Raising a lower bound a few operators at a time: 3 electrons in 4 orbitals of the radical cation of silylacetylene

C₂H₄Si⁺, the radical cation of silylacetylene (SMILES C#C[SiH3], with its heavy atoms numbered from the left). Bond lengths in Å: C1–C2 1.21; Si–H7 1.50. We keep 3 electrons in 4 atom-centred combinations of ROHF/cc-pVDZ orbitals of the doublet, and freeze the other 26. They are 1 = sp(Si→H7), 2 = s(H7), 3 = p(C1), 4 = p(C2).

Let a_p and b_p remove an up and a down electron from orbital p, and E_pq = a_p†a_q + b_p†b_q. Then H = Σ h_pq E_pq + ½ Σ (pq|rs) (E_pq E_rs − δ_qr E_ps) is defined by these rounded integrals, with h_pq = h_qp and (pq|rs) = (qp|rs) = (rs|pq). Any others are set to zero. That can drop small repulsion integrals. With that and the rounding, this H is only a model of the active space. Energies are in millihartree.
h11 = −1106, h22 = −1259, h33 = −888, h44 = −1046, h12 = −336, h13 = −10, h14 = −51, h23 = 4, h24 = 1, h34 = −184
(11|11) = 504, (11|22) = 402, (11|33) = 173, (11|44) = 272, (22|22) = 773, (22|33) = 152, (22|44) = 217, (33|33) = 634, (33|44) = 358, (44|44) = 630
(12|12) = 14, (14|14) = 3, (34|34) = 7
(11|12) = 23, (11|14) = −2, (11|24) = 2, (11|34) = −3, (22|12) = 19, (22|14) = −2, (22|24) = 5, (33|12) = −4, (33|13) = 2, (33|14) = 2, (33|24) = −2, (33|34) = −9, (44|12) = −11, (44|13) = −2, (44|23) = 2, (44|34) = −10

E₀ is the lowest energy of this finite-basis H for N↑ = 2 up and N↓ = 1 down electrons. Write u_p = a_p†a_p and d_p = b_p†b_p for the occupations. ⟨H⟩ is linear in the moments, the expectation values of normal-ordered products, which make up the reduced density matrices (RDMs). As H is real, we can take the state to be real, so that a product and its adjoint have the same moment. Minimizing ⟨H⟩ over all values of the moments that meet a chosen set of necessary conditions is a semidefinite program, and gives a lower bound (the variational 2-RDM method, or bootstrap).

The N-representability conditions that we impose are:
- Sum rules: ⟨(N↑ − 2)X⟩ = ⟨(N↓ − 1)X⟩ = 0, where X is 1, a_p†a_q or b_p†b_q.
- Products of occupations have the moments of some probability distribution over determinants. Any other moment has the box bounds ±0.5.
- The square O†O has ⟨O†O⟩ ≥ 0 for every real combination O of the operators in a chosen basis, so that their moment matrix ⟨A†B⟩ is positive semidefinite. It has a block for each way of changing N↑ and N↓: a†a (with b†b and 1), a†b, b†a, aa, ba, bb, a†a†, a†b†, b†b†, a, b, a† and b†. Complete blocks give the P (pair), Q (hole pair) and G (particle–hole) conditions.

This H is small enough to diagonalize, so we do that first. To make a trial state, we take the main kets of the exact lowest state, and optimize and round their amplitudes. This trial state, which we don't normalize, gives an upper bound. In its kets, pq creates the singlet pair a_p†b_q† + a_q†b_p†, pp creates a_p†b_p†, and a lone p creates a_p†.
ψ = 200|12 4⟩ + 195|12 3⟩ + 182|22 4⟩ + 171|22 3⟩ + 153|11 3⟩ + 153|11 4⟩ − 32|34 2⟩ − 27|44 2⟩ − 20|44 1⟩ − 18|11 2⟩ + 16|22 1⟩ − 16|23 4⟩ + 13|14 3⟩ − 12|34 1⟩ − 11|33 2⟩ − 8|33 1⟩
Its energy is U ≈ −3242.404, and its correlation energy, counted from the determinant of its most occupied natural orbitals, is 10.9. The orbitals hold 0.93, 1.05, 0.49 and 0.52 electrons, each rounded separately. By the gap we mean U minus the lower bound, and by a gain or loss a rise or fall of the lower bound. We also solve with complete blocks beforehand, and use that bound and E₀ to judge our progress and decide when to stop.

We start with these operators in the basis:
Complete blocks: a†b
The bound is then −3341.5.

At each step we look for single operators or small groups that would rule out the current minimizer, and shortlist them, mainly by cheap estimates that use ψ. We try each candidate by solving again, and keep the one that raises the bound most per operator. Those that we show or work through are picked afterwards: the winner, and a sample that favours large gains and violations. Choices are made before rounding, and ties or very near ties are broken arbitrarily. Gains, losses and computed bounds follow from the rounded gaps, so a very small gain or loss shows as zero. Moments, matrix entries, weights and other diagnostics are each rounded from unrounded values, so they can disagree in the last digits, or show as zero when small. Numbers are computed in floating point unless they are called proved. Proved bounds are rounded outwards, and the windows between them come from the printed numbers, as do percentages. By the minimizer we mean the optimal moments, taken near their analytic centre if they aren't unique.

The dual solution is a certificate: it writes ⟨H⟩ as the bound plus nonnegative terms, such as weighted squares. A term's slack is its value in ψ, so the slacks add up to the gap and show where the bound, or ψ, falls short. In a tight certificate, an operator's square can therefore have a large weight only if the operator nearly annihilates ψ. A certificate's split into squares isn't unique, so squares that we quote in different places can come from different splits. In tables, O combines the new operators, and perhaps some already in the basis, so that its square has a negative average at the minimizer.

Step 1. The gap is 99.1. We try 13 candidates, and show 8.
The off-diagonal moments that lower the minimizer's energy most, relative to ψ, are ⟨a1†a4⟩ = 0.5 (0.04 in ψ; coefficient −102 in ⟨H⟩, counting every term with this moment), ⟨b3†b4⟩ = 0.06 (0.00 in ψ; coefficient −368 in ⟨H⟩), ⟨d4b1†b2⟩ = 0.5 (0.00 in ψ; coefficient −22 in ⟨H⟩) and ⟨b1†b4⟩ = 0.15 (0.07 in ψ; coefficient −102 in ⟨H⟩).
add | O | ⟨O†O⟩ | in ψ | gain
b3†b1, b3†b2 | b3†b1 − b3†b2 | −1.0 | 0.02 | 6.8
b3†b1, b3†b2, b3†b4 | b3†b1 − 0.9 b3†b2 − 0.9 b3†b4 | −2.6 | 0.02 | 14.7
b3†a1, b3†a2, b3†a4 | b3†a1 − 0.9 b3†a2 − 0.9 b3†a4 | −1.3 | 0.35 | 40.6
b2b1, b3b1, b4b1 | b2b1 − b3b1 + b4b1 | −3.0 | 0 | 9.0
b3b1, b3b2 | b3b1 + b3b2 | −1.0 | 0 | 7.0
b4b1, b4b2 | b4b1 − b4b2 | −1.0 | 0 | 7.0
b3b2, b4b2, b4b3 | b3b2 + b4b2 + b4b3 | −3.0 | 0 | 9.0
a1, a2, a4 | a1 − 0.9 a2 − 0.9 a4 | −1.3 | 0.35 | 32.9
We keep b3†a1, b3†a2 and b3†a4. The operator b3†a2 − 1.1 b3†a1 takes an electron from the antibonding combination of s(H7) and sp(Si→H7), φ2 − 1.1φ1 (where φ_p is orbital p), which holds only 0.011 up electrons. So its square averages to only 0.024 in ψ, against 0.53 for b3†a2 alone. The new certificate has b3†a2 in the square of b3†a1 − 0.94 b3†a2 − 0.18 b3†a4, with weight 109, and its cross terms with b3†a2 supply −205 of the coefficient −672 of ⟨a1†a2⟩ in ⟨H⟩.

Step 2. The gap is 58.5. We try 20 candidates, and show 8.
Slack in each block or other part of the certificate, leaving out any that rounds to zero: box bounds 39, determinants 8, a†b 10, b†a 2.
(a) The minimizer has ⟨d3b1†b2⟩ = −0.5 (0.00 in ψ; coefficient −8 in ⟨H⟩), ⟨d1d3⟩ = 0 and ⟨d2d3⟩ = 0. For O = b3b1 + b3b2,
⟨O†O⟩ = ⟨d1d3⟩ + ⟨d2d3⟩ + 2⟨d3b1†b2⟩ = 0.00 + 0.00 − 1.00 = −1.00, against 0 in ψ.
Adding b3b1 and b3b2 would constrain ⟨d3b1†b2⟩, whose box-bound term has slack 4. They gain 7.0.
(b) The minimizer has ⟨u4a1†a2⟩ = 0.5 (0.25 in ψ; coefficient −22 in ⟨H⟩), ⟨u1u4⟩ = 0.05 (0.24 in ψ) and ⟨u2u4⟩ = 0.36. For O = a4a1 − 0.7 a4a2,
⟨O†O⟩ = ⟨u1u4⟩ + 0.49⟨u2u4⟩ − 1.4⟨u4a1†a2⟩ = 0.05 + 0.18 − 0.70 = −0.47, against 0.020 in ψ.
Adding a4a1 and a4a2 would constrain ⟨u4a1†a2⟩, whose box-bound term has slack 3. They gain 4.9.
Gains from other candidates: b1†b3 and b2†b3 → 6.7; b3†b1 and b3†b2 → 6.8; b3†a3 → 0.3; b2b1, b3b1 and b4b1 → 9.0; b4b1 and b4b2 → 7.0; b1†b3† and b2†b3† → 5.6.
We keep b3b1 and b3b2.

Step 3. The gap is 51.5. We try 23 candidates, and show 11.
Terms with most slack, taking at most one from each block: the square of a3†b2 − 0.65 a4†b2 − 0.59 a3†b4 − 0.53 a3†b1 + … with weight 46 has 6; 8.0(0.5 + ⟨u1a2†a4⟩) has 3.8.
(a) The minimizer has ⟨d3b1†b4⟩ = −0.5 (0.00 in ψ; coefficient 4 in ⟨H⟩), ⟨d1d3⟩ = 0 and ⟨d3d4⟩ = 0. For O = b3b1 − b4b3,
⟨O†O⟩ = ⟨d1d3⟩ + ⟨d3d4⟩ + 2⟨d3b1†b4⟩ = 0.00 + 0.00 − 1.00 = −1.00, against 0 in ψ.
Adding b4b3 would constrain ⟨d3b1†b4⟩ and ⟨d3b2†b4⟩, whose box-bound terms have slack 2 + 2 = 4. It gains 8.0.
(b) The minimizer has ⟨d2b3†b4⟩ = −0.5 (0.00 in ψ; coefficient 0 in ⟨H⟩), ⟨d2d3⟩ = 0 and ⟨d2d4⟩ = 0. For O = b3b2 + b4b2,
⟨O†O⟩ = ⟨d2d3⟩ + ⟨d2d4⟩ + 2⟨d2b3†b4⟩ = 0.00 + 0.00 − 1.00 = −1.00, against 0 in ψ.
Adding b4b2 would constrain ⟨d2b3†b4⟩, whose box-bound term has slack 2. It gains 3.0.
(c) The minimizer has ⟨u3a1†a2⟩ = −0.02 (0.24 in ψ; coefficient −8 in ⟨H⟩), ⟨u2u3⟩ = 0.08 (0.25 in ψ), ⟨u1⟩ = 0.48, ⟨u2⟩ = 0.53, ⟨u3⟩ = 0.50, ⟨u1u3⟩ = 0.33 and ⟨a1†a2⟩ = 0.48. For O = a2†a3† + 0.7 a1†a3†,
⟨O†O⟩ = [1 − ⟨u2⟩ − ⟨u3⟩ + ⟨u2u3⟩] + 0.49[1 − ⟨u1⟩ − ⟨u3⟩ + ⟨u1u3⟩] + 1.4[⟨u3a1†a2⟩ − ⟨a1†a2⟩] = 0.05 + 0.17 − 0.70 = −0.48, against 0.020 in ψ.
Adding a1†a3† and a2†a3† gains 4.9.
Gains from other candidates: b1†b3 and b4†b3 → 3.8; b2†b3 and b4†b3 → 3.8; b3†a3 → 0.3; a4a1 and a4a2 → 4.9; b2b1 → 4.0; b4b1 → 3.0; b4b2 and b4b3 → 13.0; b1†b2†, b1†b4† and b2†b4† → 7.2.
We keep b4b3, which takes a pair from p(C1) and p(C2).

Step 4. The gap is 43.5. We try 21 candidates, and show 9.
(a) The minimizer has ⟨u3a1†a2⟩ = −0.02 (0.24 in ψ; coefficient −8 in ⟨H⟩), ⟨u2u3⟩ = 0.08 (0.25 in ψ), ⟨u1⟩ = 0.48, ⟨u2⟩ = 0.53, ⟨u3⟩ = 0.50, ⟨u1u3⟩ = 0.33 and ⟨a1†a2⟩ = 0.48. For O = a2†a3† + 0.7 a1†a3†,
⟨O†O⟩ = [1 − ⟨u2⟩ − ⟨u3⟩ + ⟨u2u3⟩] + 0.49[1 − ⟨u1⟩ − ⟨u3⟩ + ⟨u1u3⟩] + 1.4[⟨u3a1†a2⟩ − ⟨a1†a2⟩] = 0.05 + 0.17 − 0.70 = −0.48, against 0.020 in ψ.
Adding a1†a3† and a2†a3† gains 4.9.
(b) The minimizer has ⟨u4a1†a2⟩ = 0.5 (0.25 in ψ; coefficient −22 in ⟨H⟩), ⟨u4⟩ = 0.50, ⟨u1u4⟩ = 0.05 and ⟨u2u4⟩ = 0.36. For O = a2†a4 + 0.7 a1†a4,
⟨O†O⟩ = [⟨u4⟩ − ⟨u2u4⟩] + 0.49[⟨u4⟩ − ⟨u1u4⟩] − 1.4⟨u4a1†a2⟩ = 0.14 + 0.22 − 0.70 = −0.34, against 0.023 in ψ.
Adding a1†a4 and a2†a4 would constrain ⟨u4a1†a2⟩, whose box-bound term has slack 3.5. They gain 3.4.
(c) The minimizer has ⟨a1†a4⟩ = 0.072 (0.043 in ψ; coefficient −102 in ⟨H⟩) and ⟨a1†a3⟩ = −0.016 (0.004 in ψ; coefficient −20 in ⟨H⟩). For A = b3†a1, B = b3†a2, C = b3†a4 and D = b3†a3,
⟨A†A⟩ = ⟨u1⟩ − ⟨u1d3⟩ = 0.457
⟨A†B⟩ = ⟨a1†a2⟩ − ⟨d3a1†a2⟩ = 0.474, ⟨B†B⟩ = ⟨u2⟩ − ⟨u2d3⟩ = 0.510
⟨A†C⟩ = ⟨a1†a4⟩ − ⟨d3a1†a4⟩ = 0.069, ⟨B†C⟩ = ⟨a2†a4⟩ − ⟨d3a2†a4⟩ = −0.021, ⟨C†C⟩ = ⟨u4⟩ − ⟨u4d3⟩ = 0.494
⟨A†D⟩ = ⟨a1†a3⟩ − ⟨d3a1†a3⟩ = −0.013, ⟨B†D⟩ = ⟨a2†a3⟩ − ⟨d3a2†a3⟩ = −0.030, ⟨C†D⟩ = ⟨a3†a4⟩ − ⟨d3a3†a4⟩ = 0.480, ⟨D†D⟩ = ⟨u3⟩ − ⟨u3d3⟩ = 0.50
So O = A − 0.9B − 0.9C + 0.8D has ⟨O†O⟩ = −0.090, against 0.015 in ψ.
Adding b3†a3 would constrain ⟨a3†a4⟩, whose box-bound term has slack 0.2. It gains 0.3.
Gains from other candidates: a2a1, a3a1 and a4a1 → 7.8; a4a1 and a4a2 → 4.9; b2b1 → 4.0; b4b1 → 5.0; b4b2 → 5.0; a2†a3†, a2†a4† and a3†a4† → 7.8.
We keep b4b1, which takes a pair from sp(Si→H7) and p(C2).

Step 5. The gap is 38.5. We try 20 candidates, and show 8.
Terms with most slack: the square of a3†b2 − 0.65 a4†b2 − 0.59 a3†b4 − 0.53 a3†b1 + … with weight 46 has 6; 8.0(0.5 + ⟨u1a2†a4⟩) has 3.8.
(a) The minimizer has ⟨u3a1†a2⟩ = −0.02 (0.24 in ψ; coefficient −8 in ⟨H⟩), ⟨u2u3⟩ = 0.08 (0.25 in ψ), ⟨u1⟩ = 0.48, ⟨u2⟩ = 0.53, ⟨u3⟩ = 0.50, ⟨u1u3⟩ = 0.33 and ⟨a1†a2⟩ = 0.48. For O = a2†a3† + 0.7 a1†a3†,
⟨O†O⟩ = [1 − ⟨u2⟩ − ⟨u3⟩ + ⟨u2u3⟩] + 0.49[1 − ⟨u1⟩ − ⟨u3⟩ + ⟨u1u3⟩] + 1.4[⟨u3a1†a2⟩ − ⟨a1†a2⟩] = 0.05 + 0.17 − 0.70 = −0.48, against 0.020 in ψ.
Adding a1†a3† and a2†a3† gains 4.9.
(b) The minimizer has ⟨d1b2†b3⟩ = 0.5 (0.00 in ψ; coefficient 0 in ⟨H⟩), ⟨d1d2⟩ = 0 and ⟨d1d3⟩ = 0. For O = b2b1 − b3b1,
⟨O†O⟩ = ⟨d1d2⟩ + ⟨d1d3⟩ − 2⟨d1b2†b3⟩ = 0.00 + 0.00 − 1.00 = −1.00, against 0 in ψ.
Adding b2b1 would constrain ⟨d1b2†b3⟩, whose box-bound term has slack 1.0. It gains 2.0.
(c) The minimizer has ⟨u1a2†a4⟩ = −0.5 (−0.02 in ψ; coefficient 4 in ⟨H⟩), ⟨u1a2†a3⟩ = 0.47 (−0.02 in ψ; coefficient 0 in ⟨H⟩), ⟨u1a3†a4⟩ = 0.5 (0.23 in ψ; coefficient −6 in ⟨H⟩), ⟨u1u2⟩ = 0.09 and ⟨u1u4⟩ = 0.05. For O = a2a1 + a4a1 − 0.8 a3a1,
⟨O†O⟩ = ⟨u1u2⟩ + ⟨u1u4⟩ + 0.64⟨u1u3⟩ + 2⟨u1a2†a4⟩ − 1.6⟨u1a2†a3⟩ − 1.6⟨u1a3†a4⟩ = 0.09 + 0.05 + 0.21 − 1.00 − 0.75 − 0.80 = −2.20, against less than 0.01 in ψ.
Adding a2a1, a3a1 and a4a1 would constrain ⟨u1a2†a4⟩ and ⟨u1a3†a4⟩, whose box-bound terms have slack 3.8 + 1.6 = 5.4. They gain 7.8.
Gains from other candidates: a1†a4 and a2†a4 → 3.4; b3†a3 → 0.3; a4a1 and a4a2 → 4.9; b4b2 → 2.0; a2†a3†, a2†a4† and a3†a4† → 7.8.
We keep a2a1, a3a1 and a4a1. The operator a4a1 − a3a1 takes an electron from the antibonding combination of p(C2) and p(C1), φ4 − φ3, which holds only 0.002 up electrons. So its square averages to only 0.0002 in ψ, against 0.24 for a4a1 alone. The new certificate has a4a1 in the square of a4a1 + 0.67 a2a1 − 0.5 a3a1, with weight 6.0, and its cross terms with a4a1 supply all of the coefficient −6 of ⟨u1a3†a4⟩ in ⟨H⟩.

Step 6. The gap is 30.7. We try 25 candidates, and show 11.
(a) The minimizer has ⟨u2a1†a3⟩ = −0.5 (0.02 in ψ; coefficient 0 in ⟨H⟩), ⟨u2a1†a4⟩ = 0.5 (0.02 in ψ; coefficient −4 in ⟨H⟩), ⟨u1u2⟩ = 0.10, ⟨u2u3⟩ = 0.08, ⟨u2u4⟩ = 0.35 and ⟨u2a3†a4⟩ = 0.40. For O = a2a1 − a3a2 + 0.8 a4a2,
⟨O†O⟩ = ⟨u1u2⟩ + ⟨u2u3⟩ + 0.64⟨u2u4⟩ + 2⟨u2a1†a3⟩ − 1.6⟨u2a1†a4⟩ − 1.6⟨u2a3†a4⟩ = 0.10 + 0.08 + 0.22 − 1.00 − 0.80 − 0.64 = −2.04, against 0.02 in ψ.
Adding a3a2 and a4a2 gains 19.0, and separately they gain 1.7 and 7.6.
(b) The minimizer has ⟨u3a1†a2⟩ = −0.02 (0.24 in ψ; coefficient −8 in ⟨H⟩), ⟨u1⟩ = 0.48, ⟨u2⟩ = 0.53, ⟨u1u3⟩ = 0.33 and ⟨a1†a2⟩ = 0.48. For O = a3†a1 − 0.7 a3†a2,
⟨O†O⟩ = [⟨u1⟩ − ⟨u1u3⟩] + 0.49[⟨u2⟩ − ⟨u2u3⟩] − 1.4[⟨a1†a2⟩ − ⟨u3a1†a2⟩] = 0.15 + 0.22 − 0.70 = −0.33, against 0.023 in ψ.
Adding a3†a1 and a3†a2 gains 3.2.
Gains from other candidates: a1†a4 and a2†a4 → 3.3; b3†a3 → 0.2; a3a2 → 1.7; a4a2 → 7.6; b2b1 → 2.0; b4b2 → 2.0; a1†a3†, a1†a4† and a3†a4† → 15.4; a1†a3† and a2†a3† → 4.9; a1†a3† and a3†a4† → 2.5.
We keep a3a2 and a4a2. The operator a4a2 − a3a2 takes an electron from the antibonding combination of p(C2) and p(C1), φ4 − φ3, which holds only 0.002 up electrons. So its square averages to only 0.0007 in ψ, against 0.27 for a4a2 alone. The new certificate has a4a2 in the square of a4a2 − a3a2 − 0.1 a4a1 + 0.04 a2a1, with weight 93, and its cross terms with a4a2 supply −19 of the coefficient −22 of ⟨u4a1†a2⟩ in ⟨H⟩.

If a square averages to −v at the minimizer, forcing it up to zero should raise the bound by about kv²/2, where k is its stiffness. A new operator often gains more than that, since it allows other squares too. One extra solve gives the stiffness of every square: 1/k = gᵀ(∇²Φ)⁻¹g, where g is the gradient of that average with respect to the independent moments, and Φ = −μ Σ log det is the interior-point solver's barrier, summed over the blocks and scalar inequalities, at the central path's point with μ = gap/200. These estimates can be a poor guide, so we leave them out at steps where box bounds account for much of the gap.

Step 7. The gap is 11.71. We try 20 candidates, and show 8.
(a) The minimizer has ⟨d1b2†b3⟩ = 0.5 (0.00 in ψ; coefficient 0 in ⟨H⟩), ⟨d1d2⟩ = 0 and ⟨d1d3⟩ = 0. For O = b2b1 − b3b1,
⟨O†O⟩ = ⟨d1d2⟩ + ⟨d1d3⟩ − 2⟨d1b2†b3⟩ = 0.00 + 0.00 − 1.00 = −1.00, against 0 in ψ.
Adding b2b1 would give the enlarged matrix the lowest eigenvalue −0.50, whose eigenvector's square has stiffness 150, which suggests a gain of 19, except that a gain can't exceed the gap. It gains 2.00.
(b) The minimizer has ⟨d4b2†b3⟩ = −0.5 (0.00 in ψ; coefficient 4 in ⟨H⟩), ⟨d3⟩ = 0.00, ⟨d4⟩ = 0.02 and ⟨d2d3⟩ = 0. For O = b2†b3 + d4,
⟨O†O⟩ = [⟨d3⟩ − ⟨d2d3⟩] + ⟨d4⟩ + 2⟨d4b2†b3⟩ = 0.00 + 0.02 − 1.00 = −0.98, against 0.01 in ψ.
Adding b2†b3 and d4 would give eigenvalue −0.49 and stiffness 140, so we expect 17, except that a gain can't exceed the gap. They gain 1.97.
Gains from other candidates: d1 and b2†b3 → 1.82; b2†b4 and b3†b4 → 1.93; b4†b2 and b4†b3 → 1.99; b4b2 → 2.00; b1†b2† and b1†b3† → 1.40; b1†b2†, b1†b3† and b2†b3† → 1.87.
We keep b2b1, which takes a pair from sp(Si→H7) and s(H7).

Step 8. The gap is 9.71. We try 18 candidates, and show 6.
Off the diagonal, the energy is lowered most by ⟨a1†a4⟩ = 0.076 (0.043 in ψ; coefficient −102 in ⟨H⟩), ⟨b1†b4⟩ = 0.084 (0.069 in ψ; coefficient −102 in ⟨H⟩) and ⟨b3†b4⟩ = 0.0075 (0.0045 in ψ; coefficient −368 in ⟨H⟩).
add | lowest eigenvector of the enlarged matrix | eigenvalue −v | eigenvector's square in ψ | k | kv²/2 | gain
a4a3 | 0.9 a2a1 + 0.2 a4a3 + 0.2 a3a2 − 0.1 a4a2 + … | −0.0011 | 0.0034 | 2.2 | <0.01 | 0.00
b1a1, b2a1 | 0.8 b1a1 − 0.6 b2a1 | −0.0069 | 0.00081 | 170000 | 4.0 | 2.98
b2a1, b4a1, b2a2 | 0.7 b2a2 − 0.6 b2a1 + 0.4 b4a1 | −0.027 | 0.0015 | 7300 | 2.7 | 1.60
b2a1, b2a2 | 0.8 b2a2 − 0.6 b2a1 | −0.021 | 0.0022 | 9100 | 2.0 | 1.08
b2a1, b2a2, b4a2 | 0.7 b2a2 − 0.5 b2a1 − 0.5 b4a2 | −0.029 | 0.0021 | 5600 | 2.4 | 1.60
b1a2, b2a2 | 0.8 b2a2 − 0.6 b1a2 | −0.013 | 0.0023 | 39000 | 3.3 | 4.35
We keep b1a2 and b2a2. The operator b1a2 − 0.9 b2a2 takes an electron from the antibonding combination of sp(Si→H7) and s(H7), φ1 − 0.9φ2, which holds only 0.009 down electrons. So its square averages to only 0.011 in ψ, against 0.29 for b1a2 alone. The new certificate has b1a2 in the square of b2a2 − 0.86 b1a2, with weight 319.

Step 9. The gap is 5.36. We try 31 candidates, and show 12.
(a) The minimizer has ⟨d1a1†a4⟩ = 0.079 (0.02 in ψ; coefficient −4 in ⟨H⟩), ⟨d1a2†a4⟩ = −0.04 (0.00 in ψ; coefficient 4 in ⟨H⟩), ⟨d1a1†a3⟩ = −0.025 (0.006 in ψ; coefficient 0 in ⟨H⟩), ⟨u1d1⟩ = 0.17, ⟨u2d1⟩ = 0.30, ⟨u3d1⟩ = 0.25, ⟨u4d1⟩ = 0.22, ⟨d1a1†a2⟩ = 0.22, ⟨d1a2†a3⟩ = 0.00 and ⟨d1a3†a4⟩ = 0.23. For O = b1a1 − 0.9 b1a4 − 0.7 b1a2 + 0.7 b1a3,
⟨O†O⟩ = ⟨u1d1⟩ + 0.81⟨u4d1⟩ + 0.49⟨u2d1⟩ + 0.49⟨u3d1⟩ − 1.8⟨d1a1†a4⟩ − 1.4⟨d1a1†a2⟩ + 1.4⟨d1a1†a3⟩ + 1.26⟨d1a2†a4⟩ − 1.26⟨d1a3†a4⟩ − 0.98⟨d1a2†a3⟩ = 0.62 (diagonal) − 0.83 (cross terms) = −0.21, against 0.004 in ψ.
Adding b1a1, b1a3 and b1a4 would give eigenvalue −0.077 and stiffness 600, so we expect 1.8. They gain 1.81, and separately they gain 0.05, 0.32 and 0.30.
(b) The minimizer has ⟨u3d2⟩ = 0.225 (0.250 in ψ), ⟨u4d1⟩ = 0.220, ⟨a1†b1†b2a3⟩ = −0.014 and ⟨a3†b2†b1a4⟩ = 0.220. For O = b1a4 − 0.9 b2a3 − 0.5 b1a1,
⟨O†O⟩ = ⟨u4d1⟩ + 0.81⟨u3d2⟩ + 0.25⟨u1d1⟩ − 1.8⟨a3†b2†b1a4⟩ − ⟨d1a1†a4⟩ + 0.9⟨a1†b1†b2a3⟩ = 0.220 + 0.182 + 0.043 − 0.396 − 0.079 − 0.013 = −0.043, against 0.036 in ψ.
Adding b1a1, b2a3 and b1a4 would give eigenvalue −0.073 and stiffness 690, so we expect 1.8. They gain 1.73, and separately they gain 0.05, 0.33 and 0.30.
Gains from other candidates: b3†a3 → 0.12; a4a3 → 0.13; b2a1 → 0.05; b4a2 → 0.12; b1a3 → 0.32; b1a3 and b1a4 → 0.34; b2a3 → 0.33; b1a4 → 0.30; b2a4 → 0.31; b4a4 → 0.29.
We keep b1a1, b1a3 and b1a4.

Step 10. The gap is 3.55. We try 27 candidates, and show 8.
Terms with most slack: the square of b3†a1 − 0.92 b3†a2 − 0.2 b3†a4 with weight 46 has 1.0; the square of a2†b1 − 0.42 a2†b2 + 0.39 a4†b2 + 0.36 a1†b2 + … with weight 188 has 0.8.
add | eigenvector | −v | in ψ | k | kv²/2 | gain
b3†a3 | 0.5 b3†a1 − 0.5 b3†a4 + 0.5 b3†a3 − 0.4 b3†a2 | −0.033 | 0.0043 | 4200 | 2.3 | 1.18
a4a3 | 0.7 a4a3 + 0.4 a4a1 − 0.3 a4a2 + 0.3 a3a1 + … | −0.036 | 0.0039 | 14 | 0.01 | 1.37
b2a1 | 0.8 b2a1 − 0.5 b2a2 − 0.4 b1a2 + 0.1 b1a1 + … | −0.0076 | 0.00084 | 57000 | 1.6 | 1.45
b3a3 | 0.7 b3a3 − 0.5 b1a4 + 0.4 b1a3 + 0.2 b1a1 + … | −0.0054 | 0.00027 | 4400 | 0.06 | 0.14
b4a3 | 0.7 b4a3 − 0.5 b1a4 + 0.3 b1a3 + 0.3 b1a1 + … | −0.0090 | 0.00071 | 4000 | 0.16 | 0.24
b2a4 | 0.7 b1a1 − 0.5 b2a4 − 0.3 b2a2 + 0.3 b1a4 + … | −0.021 | 0.0026 | 7600 | 1.7 | 1.44
b3a4 | 0.7 b3a4 − 0.5 b1a3 + 0.5 b1a4 − 0.1 b1a1 + … | −0.0053 | 0.00011 | 5900 | 0.08 | 0.10
b4a4 | 0.8 b4a4 − 0.5 b1a3 + 0.4 b1a4 − 0.2 b1a1 + … | −0.010 | 0.0004 | 4900 | 0.25 | 0.30
We keep b2a1, which takes a pair from sp(Si→H7) and s(H7). The operator b2a1 − 1.1 b1a1 takes an electron from the antibonding combination of s(H7) and sp(Si→H7), φ2 − 1.1φ1, which holds only 0.009 down electrons. So its square averages to only 0.0064 in ψ, against 0.29 for b2a1 alone. The new certificate has b2a1 in the square of b2a1 − 0.56 b1a1 − 0.54 b2a2 − 0.07 b1a2 + …, with weight 458.

Step 11. The gap is 2.101. We try 18 candidates, and show 9.
Terms with most slack: the square of a2†b1 + 0.92 a1†b2 − 0.4 a3†b4 + 0.38 a4†b2 + … with weight 150 has 0.5; the square of a4a1 − 0.82 a3a1 + 0.74 a3a2 − 0.72 a4a2 + … with weight 50 has 0.32; 303⟨u1u2d2⟩ has 0.29.
(a) The minimizer has ⟨u3a1†a4⟩ = 0.036 (0.019 in ψ; coefficient 4 in ⟨H⟩), ⟨u1u3⟩ = 0.253, ⟨u2u3⟩ = 0.232, ⟨u3u4⟩ = 0, ⟨u3a1†a2⟩ = 0.237 and ⟨u3a2†a4⟩ = 0.024. For O = a4a3 + 0.5 a3a1 − 0.4 a3a2,
⟨O†O⟩ = ⟨u3u4⟩ + 0.25⟨u1u3⟩ + 0.16⟨u2u3⟩ − ⟨u3a1†a4⟩ + 0.8⟨u3a2†a4⟩ − 0.4⟨u3a1†a2⟩ = 0.0000 + 0.0633 + 0.0371 − 0.0360 + 0.0192 − 0.0948 = −0.0112, against 0.0014 in ψ.
Adding a4a3 would give eigenvalue −0.010 and stiffness 0.53, so we expect less than 0.001. It gains 1.127.
(b) The minimizer has ⟨a1†b2†b4a4⟩ = 0.0080 (0.002 in ψ; coefficient 0 in ⟨H⟩), ⟨u1d2⟩ = 0.284 (0.290 in ψ), ⟨a2†b1†b4a4⟩ = −0.0036 (−0.0013 in ψ; coefficient 0 in ⟨H⟩), ⟨u2d1⟩ = 0.294, ⟨u4d4⟩ = 0.003 and ⟨a1†b2†b1a2⟩ = 0.287. For O = b4a4 − 0.8 b2a1 + 0.7 b1a2,
⟨O†O⟩ = ⟨u4d4⟩ + 0.64⟨u1d2⟩ + 0.49⟨u2d1⟩ − 1.6⟨a1†b2†b4a4⟩ + 1.4⟨a2†b1†b4a4⟩ − 1.12⟨a1†b2†b1a2⟩ = 0.0030 + 0.1818 + 0.1441 − 0.0128 − 0.0050 − 0.3214 = −0.0103, against 0.0038 in ψ.
Adding b4a4 would give eigenvalue −0.0089 and stiffness 760, so we expect 0.030. It gains 0.094.
Gains from other candidates: a2†a1, a2†a3 and a2†a4 → 0.535; b1†a3, b1†a4 and b3†a3 → 0.129; b3a1 → 0.122; b4a2 → 0.061; b4a3, b3a4 and b4a4 → 0.284; a1†a2† and a2†a3† → 0.152; a1†a2† and a2†a4† → 0.502.
We keep a4a3, which takes a pair from p(C1) and p(C2). The new certificate has a4a3 in the square of a4a3 + 0.03 a3a1 + 0.03 a4a1 + …, with weight 460.

Step 12. The gap is 0.974. We try 16 candidates, and show 9.
Slack by part: determinants 0.04, a†b 0.49, aa 0.36, ba 0.08.
Terms with most slack: the square of a3†b4 + 0.83 a3†b1 − 0.82 a3†b3 − 0.78 a4†b2 + … with weight 59 has 0.30; the square of a4a1 − 0.86 a3a1 + 0.82 a3a2 − 0.8 a4a2 + … with weight 55 has 0.30.
(a) The minimizer has ⟨u4d1⟩ = 0.223 (0.236 in ψ), ⟨a3†b3†b1a4⟩ = 0.0147 (0.0127 in ψ; coefficient 0 in ⟨H⟩), ⟨u3b1†b3⟩ = 0.0110 (0.0125 in ψ; coefficient 4 in ⟨H⟩), ⟨u3d1⟩ = 0.245, ⟨u3d3⟩ = 0 and ⟨d1a3†a4⟩ = 0.233. For O = b3a3 − 0.6 b1a4 + 0.5 b1a3,
⟨O†O⟩ = ⟨u3d3⟩ + 0.36⟨u4d1⟩ + 0.25⟨u3d1⟩ − 1.2⟨a3†b3†b1a4⟩ + ⟨u3b1†b3⟩ − 0.6⟨d1a3†a4⟩ = 0.0000 + 0.0803 + 0.0613 − 0.0176 + 0.0110 − 0.1398 = −0.0048, against 0.0011 in ψ.
Adding b3a3 would give eigenvalue −0.0042 and stiffness 2000, so we expect 0.018. It gains 0.124.
(b) The minimizer has ⟨u2b1†b3⟩ = 0.026 (0.020 in ψ; coefficient 0 in ⟨H⟩) and ⟨u1⟩ = 0.465 (0.470 in ψ). For A = b1†a2, B = b1†a1, C = b3†a1 and D = b3†a2,
⟨A†A⟩ = ⟨u2⟩ − ⟨u2d1⟩ = 0.24145
⟨A†B⟩ = ⟨a1†a2⟩ − ⟨d1a1†a2⟩ = 0.26268, ⟨B†B⟩ = ⟨u1⟩ − ⟨u1d1⟩ = 0.2899
⟨A†C⟩ = −⟨a1†b1†b3a2⟩ = −0.01683, ⟨B†C⟩ = −⟨u1b1†b3⟩ = −0.0169, ⟨C†C⟩ = ⟨u1⟩ − ⟨u1d3⟩ = 0.4628
⟨A†D⟩ = −⟨u2b1†b3⟩ = −0.02632, ⟨B†D⟩ = −⟨a1†b3†b1a2⟩ = −0.0160, ⟨C†D⟩ = ⟨a1†a2⟩ − ⟨d3a1†a2⟩ = 0.4871, ⟨D†D⟩ = ⟨u2⟩ − ⟨u2d3⟩ = 0.5336
So O = A − 0.9B − 0.5C + 0.5D has ⟨O†O⟩ = −0.0013, against 0.0068 in ψ.
Adding b1†a1 and b1†a2 would give eigenvalue −0.0012 and stiffness 6800, so we expect 0.005. They gain 0.006, though neither helps alone.
Gains from other candidates: a4†a3, u4 and b1†b3 → 0.015; b3a1 → 0.063; b4a1 → 0.056; b3a2 → 0.060; b4a2 → 0.062; b2a4 → 0.019; b4a4 → 0.076.
We keep b3a3, which takes a pair from p(C1). To see why b3a3 and b1a3 go together, note that b3a3|33 2⟩ = −b1a3|12 3⟩. These kets have amplitudes −11 and 195 in ψ, so they cancel in b3a3 − 0.056 b1a3. Its square averages to 0.0000032 in ψ, against 0.00069 for b3a3 alone. The new certificate has b3a3 in the square of b3a3 − 0.06 b1a3 + …, with weight 491.

Step 13. The gap is 0.850. We try 12 candidates.
As a check, we then solve for each operator not yet in block ba, with these gains: b3a1 → 0.004; b4a1 → 0.021; b3a2 → 0.004; b4a2 → 0.023; b2a3 → 0.008; b4a3 → 0.084; b2a4 → 0.011; b3a4 → 0.005; b4a4 → 0.023.
The best of these is also the best of our candidates. We keep b4a3, which takes a pair from p(C1) and p(C2). Note that b4a3|34 2⟩ = −b1a3|12 3⟩. These kets have amplitudes −32 and 195 in ψ, so they cancel in b4a3 − 0.16 b1a3. Its square averages to 0.000019 in ψ, against 0.0061 for b4a3 alone. The new certificate has b4a3 in the square of b4a3 − 0.58 b3a3 − 0.13 b1a3 + 0.04 b1a2 + …, with weight 349.

Step 14. The gap is 0.766. We try 15 candidates, and show 4.
Gains from some candidates: b4a1 → 0.014; b3a2 → 0.011; b2a4 → 0.011; b4a4 → 0.013.
A larger group can help where its members can't. So when progress is slow, we may also add many of a block's operators at once, and repeatedly drop those that the certificate needs least. Of the groups along the way that are small enough for one step (never over 14) and keep over 15% of the gain that the pruning starts with, we take the one that gains most per operator. Blocks that are hardly violated or lack fewer than four operators are left out. A dash means that the operators added gain too little to be worth pruning, or that pruning left no such group.
block | lowest eigenvalue if complete | missing operators | gain from all | group left by pruning | its gain | per operator
a†a | −0.0087 | 33 | 0.673 | 1, u1, a1†a4, a2†a1, u3, u4, b1†b2, d2, b3†b2, b4†b2 | 0.441 | 0.044
b†a | −0.0035 | 13 | 0.013 | – | – | –
ba | −0.0045 | 8 | 0.058 | b2a3, b2a4, b3a4, b4a4 | 0.051 | 0.013
We keep the constant, u1, a1†a4, a2†a1, u3, u4, b1†b2, d2, b3†b2 and b4†b2.

With 32 operators added, the bound is −3242.729 and the gap is 0.325. We stop here, because little is left to gain in this way.

To judge what completing one block would gain, we can add up kv²/2 over the negative eigenvectors that it would have at the last minimizer:
block | lowest eigenvalue | Σ kv²/2 | gain
a†a | −0.0091 | 0.12 | 0.232
b†a | −0.0088 | 0.019 | 0.017
ba | −0.0091 | 0.029 | 0.038
bb | 0 | 0 | 0.000
a†a† | 0 | 0 | 0.000
a†b† | 0 | 0 | 0.000
b†b† | 0.0005 | 0 | 0.000
Completing every block, which gives all of P, Q and G, would leave a gap of 0.083. Adding the T1 and T2 conditions as well, ⟨O†O + OO†⟩ ≥ 0 for every cubic O, would leave 0.080.

The sum-of-squares certificate for the conditions that we chose, rounded to rational numbers and verified in exact arithmetic, proves E₀ ≥ −3242.730. These are some of its main squares:
weight | operator | slack
488 | b1a2 − 0.72 b1a1 − 0.61 b2a2 + 0.1 b2a1 + … | 0.011
255 | u4 + 0.94 u3 + 0.9 u1 − 0.99 + … | 0.113
177 | a2†b1 − 0.87 a2†b2 − 0.21 a1†b1 − 0.16 a2†b4 + … | 0.010
171 | b2a2 − 0.73 b2a1 − 0.22 b1a1 + 0.06 b1a3 + … | 0.022
140 | a4†b2 + 0.94 a3†b2 + 0.13 a1†b2 − 0.08 a1†b1 + … | 0.013
56 | a4a2 − 0.93 a3a2 − 0.15 a3a1 | 0.020

With the trial state, we have proved −3242.730 ≤ E₀ ≤ −3242.404, a window of 0.326, or 3.0% of ψ's correlation energy. Our earlier diagonalization gave E₀ ≈ −3242.484, so the lower bound is off by 0.246 and the upper by 0.080.